Dicke model of 10 + 5 qubits

Qubits with Pauli matrices X, Y, Z form groups of N = 10 and 5, and Σₛ sums over group s. They couple to an untruncated mode through q = a + a† and yₛ = ΣₛXᵢ/√Nₛ. In units of a's quantum,
H = a†a + 0.5Σ₁Zᵢ + 0.75Σ₂Zᵢ + 0.25qy₁ + 0.5qy₂.
Enclose the ground energy E over all spin sectors, and ⟨q²⟩.

Bounds and percentage ranges are rounded outwards (lower ends down, upper ends up), and product states' energies are rounded up. Gaps and percentage errors come from the printed numbers.

With |A|² = A†A, a†a = |a − a†|²/4 + q²/4 − 1/2, so the commuting coordinates x = (q, y₁, y₂) have the potential xᵀKx/4, with K = [1, 0.5, 1; 0.5, 0, 0; 1, 0, 0]. The qubits' splittings are Δ = 1, 1.5. If each group were an oscillator (Holstein–Primakoff), the squared frequencies would be the eigenvalues of diag(1, 1, 1.5)(K + diag(0, 1, 1.5)), so z³ − 4.25z² + 3.75z − 0.1875 = 0 and z ≈ 0.0532, 1.16, 3.03. The unrounded roots estimate E as (Σ√z − 3.5)/2 − 8.75 ≈ −8.9747. A product state with ⟨X⟩ = 0, 0, and each mode in its best Gaussian state, gives E ≤ −8.7500. Ritz's method on 2046 permutation-symmetric states about it gives E ≤ −8.9449, a gain of C ≈ 0.195.

From below, subtract |A|²/4 for one operator A on each mode and each qubit, as if the ground state were a Gaussian in x.
For a: A = (a − a†) + 0.781q + 0.314y₁ + 0.483y₂. Its commutator leaves (0.781 − 1)/2 = −0.1095.
For a qubit of group 1: A = −icY + 1.013(X − y₁/√10) + (0.307q + 0.959y₁ − 0.065y₂)/√10. Its own X has the weight 1.013 + (0.959 − 1.013)/10 = 1.0076, so c = 1/1.0076 ≈ 0.99246 makes the commutator supply 0.5Z. In the sum over the group, Σ(X − y/√N)² = N − y² and its cross terms cancel, so the group costs 10(c² + 1.013²)/4 ≤ 5.0279.
For a qubit of group 2: A = −icY + 1.28(X − y₂/√5) + (0.543q − 0.075y₁ + 1.182y₂)/√5. Its own X has the weight 1.28 + (1.182 − 1.28)/5 = 1.2604, so c = 1.5/1.2604 ≈ 1.1901, and the cost is 5(c² + 1.28²)/4 ≤ 3.8185.
Let W's rows be the linear forms in x that end each A. What is left of K is
K + diag(0, 1.013², 1.28²) − WᵀW = [0.000941, 0.001078, 0.000906; 0.001078, 0.002267, −0.000677; 0.000906, −0.000677, 0.003762].
That is positive semidefinite, with the nonzero pivots 9.4e-4, 0.0010, 4.0e-5, so E ≥ −0.1095 − 5.0279 − 3.8185 = −8.9559.

With more digits, and with parts of W left out:
restriction | lower bound | gap/C | time
no x in the mode's A (adiabatic) | −9.251 | 1.6 | 20 ms
W diagonal | −9.908 | 4.9 | 20 ms
no q in the qubits' A | −9.165 | 1.1 | 20 ms
no y in the mode's A | −9.075 | 0.67 | 10 ms
no restriction | −8.9542 | 0.048 | 10 ms
The oscillator estimate is too low by 10% to 16% of C.

Re-optimized squares give H + 0.05q² ≥ −8.8611 and H − 0.01q² ≥ −8.9785. Subtracting E ≤ −8.9449 and dividing shows 1.676 ≤ ⟨q²⟩ ≤ 3.36 in the ground state, where a's vacuum has 1.

With one thing changed, and C taken afresh in each row:
change | product state's ⟨X⟩ | its energy | oscillator estimate | E | gap/C
mode–qubit couplings × 0.25 | 0, 0 | −8.7500000 | −8.7583531 | [−8.7583447, −8.7583399] | 5.8e-4
× 0.5 | 0, 0 | −8.750000 | −8.785467 | [−8.785291, −8.785198] | 0.0026
× 0.75 | 0, 0 | −8.75000 | −8.84046 | [−8.83900, −8.83816] | 0.0095
× 1.5 | 0.753, 0.907 | −10.696 | unstable | [−10.929, −10.750] | 3.3
× 2 | 0.917, 0.974 | −16.005 | unstable | [−16.164, −16.024] | 7.4
each N × 4 | 0, 0 | −35.0000 | −35.2247 | [−35.2179, −35.2129] | 0.023
each N × 20 | 0, 0 | −175.0000 | −175.2247 | [−175.2232, −175.2216] | 0.0072